Gap of a frustration-free condensate with 4 modes

N bosons with annihilators a, b, c, d have the Hamiltonian H/N, where H = B₁†B₁ + B₂†B₂ + B₃†B₃ + B₄†B₄ + B₅†B₅ + B₆†B₆ + 2B₇†B₇ and
B₁ = a² − d²
B₂ = ab − 2ac
B₃ = ab − bc
B₄ = 2ac − bd
B₅ = ac − cd
B₆ = b² − 2bc
B₇ = bd − 2d²
Bound the least nonzero level Δ as N → ∞.

All bounds are rounded outwards (lower ones down, upper ones up). The percentage width comes from the printed bounds.

H is a sum of positive terms hᵢⱼ, one for each pair of particles. On monomials in the creation operators it acts by differentiation, and is an integer matrix. Two particles: H = [[2,0,0,0,0,0,0,−2], [0,2,−2,0,−1,0,0,0], [0,−2,9,0,0,−2,−1,0], [0,0,0,2,−2,0,0,0], [0,−1,0,−4,5,0,0,0], [0,0,−2,0,0,3,0,−8], [0,0,−1,0,0,0,1,0], [−2,0,0,0,0,−4,0,18]] on a²,ab,ac,b²,bc,bd,cd,d²; and H = 0 on any other pair. So a pair term has norm at most 20.13.

Upper bounds. A condensate φ on which every B vanishes has zero energy. Move one boson to an eigenvector of the weighted sum of ∇B∇Bᵀ/|φ|². That state is an eigenstate of H/N up to an error of order 1/√N, so each nonzero eigenvalue x is at least Δ. For example, by amplitudes a:b:c:d,
0:0:1:0 has [[9,0,0,−1], [0,5,0,0], [0,0,0,0], [−1,0,0,1]], x(x − 5)(x² − 10x + 8) = 0, so Δ ≤ 5 − √17 ≤ 0.8769.
1:2:1:1 has [[13,−2,0,−9], [−2,8,−12,−2], [0,−12,28,−4], [−9,−2,−4,17]]/7, x(7x − 8)(7x² − 58x + 116) = 0, so Δ ≤ 8/7.

Lower bounds. H² sums products of pair terms that coincide (≥ 0), share one particle (T) or are disjoint (R ≥ 0). If T + tR ≥ κH for n particles and some fixed t, averaging over the n-subsets of N particles gives T + tR(n − 3)/(N − 3) ≥ κH(N − 2)/(n − 2). For large N the left side is at most H², so Δ ≥ κ/(n − 2).

Lower bounds on Δ as n grows. Knabe's version uses only the n-particle gap ε and the pair term's norm, and the other columns are κ/(n − 2):
n | largest matrix | gap ε of H ≥ | Knabe (ε − 20.13)/(n − 2) | t = 0 | t = 1 | t = 100 | seconds
3 | 19 | 0.7089 | none | fails (≈ −3.5) | fails (≈ −3.5) | fails (≈ −3.5) | 0.02
4 | 34 | 1.243 | none | fails (≈ −1.6) | fails (≈ −1.5) | 0.427 | 0.03
5 | 55 | 1.842 | none | fails (≈ −1.1) | fails (≈ −0.91) | 0.8710 | 0.03
7 | 119 | 3.24 | none | fails (≈ −0.67) | fails (≈ −0.42) | 0.8757 | 0.06
10 | 285 | 5.803 | none | fails (≈ −0.36) | fails (≈ −0.070) | 0.87625 | 0.3

So 0.87625 ≤ Δ ≤ 0.8769, a width of 0.074% of the upper bound. A worst state (uncertified) at n = 10, t = 100 has mean composition <1:≈0:90:10%, against 0:0:100:0% for the best condensate above.